Inner projections for two particles on a 3-sphere, with Rydberg-dressed repulsion

Two spin-½ fermions on the surface of a 3-sphere in ℝ⁴ have H = −½(∇₁² + ∇₂²) + V, with V = 30/(1 + r⁶) along the chord r, for unit radius. E is the lowest level of symmetry ³D°, whose states are functions of r times (x₁y₂ − x₂y₁)(z₁ + z₂) + (x₁z₂ − x₂z₁)(y₁ + y₂).

Bounds are rounded outwards (lower ones down, upper ones up). Gaps come from the printed numbers.

Write the state as f(r) times the free state with orbital momenta 1 and 2. On f, H = 11/2 + K + V, and means ⟨…⟩ have the weight r⁴(4 − r²)^(5/2) on [0, 2]. Here Krᵏ = ¼k(k + 10) rᵏ − k(k + 3) rᵏ⁻², so Kr² = −10 + 6r² and Kr³ = −18r + (39/4)r³. Its levels are 0, 6, 14, … ⟨Krᵏ⟩ = 0 and ⟨r⟩ = μ = (8192/2079)/π ≈ 1.254254 give ⟨r²⟩ = 5/3, ⟨r³⟩ = (24/13)μ, ⟨r⁴⟩ = 10/3, ⟨r⁵⟩ = (256/65)μ, ⟨r⁶⟩ = 15/2, ⟨r⁷⟩ = (2048/221)μ, ⟨r⁸⟩ = 55/3, ⟨r⁹⟩ = (98304/4199)μ, ⟨r¹⁰⟩ = 143/3, ⟨r¹¹⟩ = (262144/4199)μ and ⟨r¹²⟩ = 130.

Schwarz's inequality gives V ≥ |g⟩⟨g|/⟨g²/V⟩ for any g. Choosing g = (K − ε)f makes this weaker repulsion solvable: it lifts as many of K's levels above ε as the quadratic form G = ⟨fg⟩ + ⟨g²/V⟩ has negative directions. Try f = 1, with Kf = 0 and 1/V = (1 + r⁶)/30:
⟨(1 + r⁶)f²⟩ = ⟨1 + r⁶⟩ = 1 + 15/2 = 17/2.
So G = (17/60)ε² − ε, negative from 0 to 3.529. Hence E − 11/2 ≥ 3.529.

At ε = 4.518, one level must be lifted:
f = 1 − 2.2r² − r³
g = 17.482 + 18r − 3.2604r² − 5.232r³
⟨fg⟩ ≈ ⟨17.482 + 18r − 41.7208r² − 62.314r³ − 10.82712r⁴ + 14.7708r⁵ + 5.232r⁶⟩ ≈ −97.6522
⟨g²/V⟩ ≈ ⟨10.18734 + 20.9784r + 7.000112r² − 10.0102r³ − 5.92406r⁴ + 1.137228r⁵ + 11.0998r⁶ + 20.9784r⁷ + 7.000112r⁸ − 10.0102r⁹ − 5.92406r¹⁰ + 1.137228r¹¹ + 0.9124608r¹²⟩ ≈ 97.6286.
G ≈ −0.0236 < 0, so E − 11/2 ≥ 4.518. Bazley's projection on 1, 2, 4, 8 and 16 of K's eigenfunctions gives 3.529, 4.478, 4.555, 4.565859 and 4.565899987.

Building f from the first n of 1, r², r³, …, with Rayleigh–Ritz in the same, encloses E − 11/2. Gaps are relative to V's shift of this level, about 4.57.
n | lower | upper | gap | time
2 | 4.47 | 4.66 | 4.2% | 10 ms
3 | 4.518 | 4.578 | 1.3% | 0.19 s
4 | 4.5622 | 4.5671 | 0.11% | 0.11 s
6 | 4.56549 | 4.56595 | 0.010% | 20 ms
8 | 4.565839 | 4.565903 | 0.0014% | 40 ms
12 | 4.5658985 | 4.5659001 | 3.5×10⁻⁵% | 80 ms
16 | 4.565899960 | 4.565899993 | 7.2×10⁻⁷% | 0.19 s
So, with Bazley's lower bound, 10.065899987 ≤ E ≤ 10.065899993.